Finite-size gap criteria for a 5-state chain with a matrix-product ground state

On an infinite chain with the states |0⟩, |1⟩, |2⟩, |3⟩, |4⟩, Ω has amplitudes ⋯A(s₁)A(s₂)⋯, where
A(0) = [[1,0,0], [0,−1,0], [0,0,−1]]
A(1) = [[0,0,1], [1,0,0], [0,1,0]]
A(2) = [[0,0,1], [1,0,0], [0,−1,0]]
A(3) = [[0,1,0], [0,0,1], [1,0,0]]
A(4) = [[0,1,0], [0,0,−1], [1,0,0]]
In H = Σhᵢ, each h projects 2 adjacent sites on the kernel of their density matrix in Ω. Bound the bulk gap Δ.

All bounds are rounded outwards (lower ones down, upper ones up). The percentage width comes from the printed bounds, as does the factor after “at least”, which is rounded down.

The entries of A(s₁)A(s₂) give the 2-site states that occur in Ω:
(1,1): |00⟩ + |13⟩ + |14⟩ + |23⟩ + |24⟩ + |31⟩ + |32⟩ + |41⟩ + |42⟩
(1,2): |03⟩ + |04⟩ + |11⟩ − |12⟩ + |21⟩ − |22⟩ − |30⟩ − |40⟩
(1,3): |01⟩ + |02⟩ − |10⟩ − |20⟩ + |33⟩ − |34⟩ + |43⟩ − |44⟩
(2,1): −|01⟩ − |02⟩ + |10⟩ + |20⟩ + |33⟩ + |34⟩ − |43⟩ − |44⟩
(2,2): |00⟩ + |13⟩ + |14⟩ + |23⟩ + |24⟩ + |31⟩ − |32⟩ − |41⟩ + |42⟩
(2,3): −|03⟩ + |04⟩ + |11⟩ + |12⟩ + |21⟩ + |22⟩ − |30⟩ + |40⟩
(3,1): −|03⟩ − |04⟩ + |11⟩ + |12⟩ − |21⟩ − |22⟩ + |30⟩ + |40⟩
(3,2): −|01⟩ + |02⟩ − |10⟩ + |20⟩ + |33⟩ + |34⟩ + |43⟩ + |44⟩
(3,3): |00⟩ + |13⟩ − |14⟩ − |23⟩ + |24⟩ + |31⟩ + |32⟩ + |41⟩ + |42⟩
They span 9 of 25 dimensions. Products of length 2 span all 3×3 matrices and 3 sites have exactly 9 zero-energy states. So on any longer stretch those differ only by their end indices, and Ω is the infinite chain's only one. The range of h is the orthogonal complement, spanned by these orthogonal vectors (squared norms in brackets):
φ₁ = |00⟩ − |13⟩ (2); φ₂ = |24⟩ − |31⟩ (2); φ₃ = |00⟩ + |13⟩ − |24⟩ − |31⟩ (4); φ₄ = |00⟩ + |13⟩ + |24⟩ + |31⟩ − 4|42⟩ (20)
φ₅ = |01⟩ + |20⟩ (2); φ₆ = |02⟩ + |10⟩ (2); φ₇ = |33⟩ − |34⟩ − |43⟩ + |44⟩ (4); φ₈ = |01⟩ − |02⟩ + |10⟩ − |20⟩ + |33⟩ + |34⟩ + |43⟩ + |44⟩ (8); φ₉ = |01⟩ + |02⟩ − |10⟩ − |20⟩ + 2|34⟩ − 2|43⟩ (12)
φ₁₀ = |03⟩ + |12⟩ (2); φ₁₁ = |04⟩ − |21⟩ (2); φ₁₂ = |11⟩ + |22⟩ + |30⟩ − |40⟩ (4); φ₁₃ = |03⟩ − |04⟩ + |11⟩ − |12⟩ − |21⟩ + |22⟩ − |30⟩ + |40⟩ (8); φ₁₄ = |03⟩ + |04⟩ − |12⟩ + |21⟩ + 2|30⟩ + 2|40⟩ (12)
φ₁₅ = |14⟩ − |23⟩ (2)
φ₁₆ = |32⟩ − |41⟩ (2)

H² is H plus anticommutators, and only those of overlapping terms can be negative. Projectors obey {h₁,h₂} ≥ −c(h₁ + h₂), where c² is the largest eigenvalue x < 1 of h₁h₂. Its distinct blocks with such an x above 0:
On the 41 states connected to |000⟩ h₁ and h₂ have ranks 26 and 26; (16x − 1)(4x − 1)²(36x − 25)(x − 1)¹⁴(144x² − 88x + 1)²(14400x³ − 6996x² + 385x − 4) = 0; x = 25/36
On the 42 states connected to |001⟩ h₁ and h₂ have ranks 27 and 27; (16x − 1)(x − 1)¹⁵(230400x⁵ − 237376x⁴ + 81744x³ − 10256x² + 316x − 1)(2073600x⁶ − 2721024x⁵ + 1213312x⁴ − 229680x³ + 17816x² − 441x + 1) = 0; x = 0.628
So c ≤ 5/6: H² ≥ (1 − 2c)H has coefficient −2/3 and fails.

Finite-size criteria. Let εₘ be the least nonzero level of m consecutive terms. Here ε₃ ≥ 0.1735, so for weights wⱼ the translates of (Σwⱼhⱼ)² sum to at least ε₃(Σwⱼ)²H/3, by Cauchy–Schwarz. That sum counts the products of terms n apart with weight qₙ = Σwⱼwⱼ₊ₙ. Compared with q₁H², it lacks only products of commuting terms, which are ≥ 0, and h² = h bounds its excess.
Knabe's flat weights: w = (1, 1, 1), q = (3, 2, 1), so 2H² + H ≥ (3²/3)·0.1735H, which is empty unless ε₃ > 1/3.
Gosset and Mozgunov's j(m + 1 − j): w = (3, 4, 3), q = (34, 24, 9), so 24H² + 10H ≥ (10²/3)·0.1735H, which is empty unless ε₃ > 3/10.

The transfer map E(X) = ΣA(s)XA(s)ᵀ is [[1,2,2], [2,1,2], [2,2,1]] on X₁₁,X₂₂,X₃₃, [[−1,2], [2,−1]] on X₁₂,X₃₁ (likewise transposed) and 1 on X₂₃ (likewise transposed). From (x + 3)²(x + 1)²(x − 1)⁴(x − 5) = 0 its top eigenvalue is λ = 5, with left eigenvector L = diag(1, 1, 1) and right R = diag(1, 1, 1). The next in modulus is −3, so the correlation length is 1.96.

Upper bound. Superpose, with phases zˣ = e^(ikx), the states in which site x has B in place of A, where B(0) = 2e₁₃ + 2e₂₁, B(1) = 4e₂₃, B(2) = 4e₂₃, B(3) = 3e₂₂ + 2e₃₃, B(4) = 2e₂₂ in matrix units eᵢⱼ. A term of H feels only the copies with B under it, and each φ contributes:
φ | N = ⟨φ|BA + zAB⟩ | tr(N†LNR)/‖φ‖²
φ₁ | −2e₁₃ + (−2−2z)e₂₁ − 3ze₃₂ | 21/2 + 4 cos k
φ₂ | −4ze₁₃ + e₂₁ + (−2−2z)e₃₂ | 25/2 + 4 cos k
φ₃ | −2e₁₃ + (−1−2z)e₂₁ + (−2+5z)e₃₂ | 19/2 − 4 cos k
φ₄ | (−2−8z)e₁₃ + (5−2z)e₂₁ + (2+z)e₃₂ | 51/10 + (4/5) cos k
φ₅ | 2e₁₂ + (−2−2z)e₂₃ − 2ze₃₁ | 8 + 4 cos k
φ₆ | −2e₁₂ + (−2−2z)e₂₃ + 2ze₃₁ | 8 + 4 cos k
φ₇ | (2+4z)e₂₃ | 5 + 4 cos k
φ₈ | (4+10z)e₁₂ + (4+4z)e₃₁ | 37/2 + 14 cos k
φ₉ | −2ze₁₂ + (2−8z)e₂₃ + 4e₃₁ | 22/3 − (8/3) cos k
φ₁₀ | 2e₁₁ + (−2−3z)e₂₂ + 2ze₃₃ | 21/2 + 6 cos k
φ₁₁ | 2e₁₁ + (−2−2z)e₂₂ + 4ze₃₃ | 14 + 4 cos k
φ₁₂ | −e₂₂ − 2e₃₃ | 5/4
φ₁₃ | (1−z)e₂₂ + (2−2z)e₃₃ | 5/4 − (5/4) cos k
φ₁₄ | (4+8z)e₁₁ + (2−5z)e₂₂ + (−4−2z)e₃₃ | 43/4 + 5 cos k
φ₁₅ | −2ze₁₃ + 5ze₃₂ | 29/2
φ₁₆ | e₂₁ − 2e₃₂ | 5/2
The sum 8351/60 + (2513/60) cos k, over λ²tr(LR) = 75, is the energy per site: 973/750 at k = π. Copies 0,1,2,3 sites apart overlap by 19/5, −52/75, 424/375, −0.535, and the Fourier sum of all overlaps is the squared norm per site, 461/45. So Δ ≤ 0.127. The single mode Σₓe^(ikx)(Oₓ − ⟨O⟩)Ω with O = |1⟩⟨0| and k = π gives 251/350. Optimizing B on 1, 2, 3 sites (36, 180, 900 parameters, 4 s) gives Δ ≤ 0.0914, 0.0780, 0.0767 at k = π.

The lower bounds from each length follow, but no length makes a finite-size criterion positive. A semidefinite program also finds a γ for which H² − γH splits into positive m-term pieces and positive distant products, so Δ ≥ γ.
m | largest matrix | εₘ ≥ | unknowns in the program | γ | seconds
2 | 42 | 1/6 | 42 | fails (≈ −0.56) | 0.04
3 | 209 | 0.1735 | 2301 | 0.00302 | 5

So 0.00302 ≤ Δ ≤ 0.0767, a width of 96% of the upper bound. The level ε₃ exceeds Δ by a factor of at least 2.2.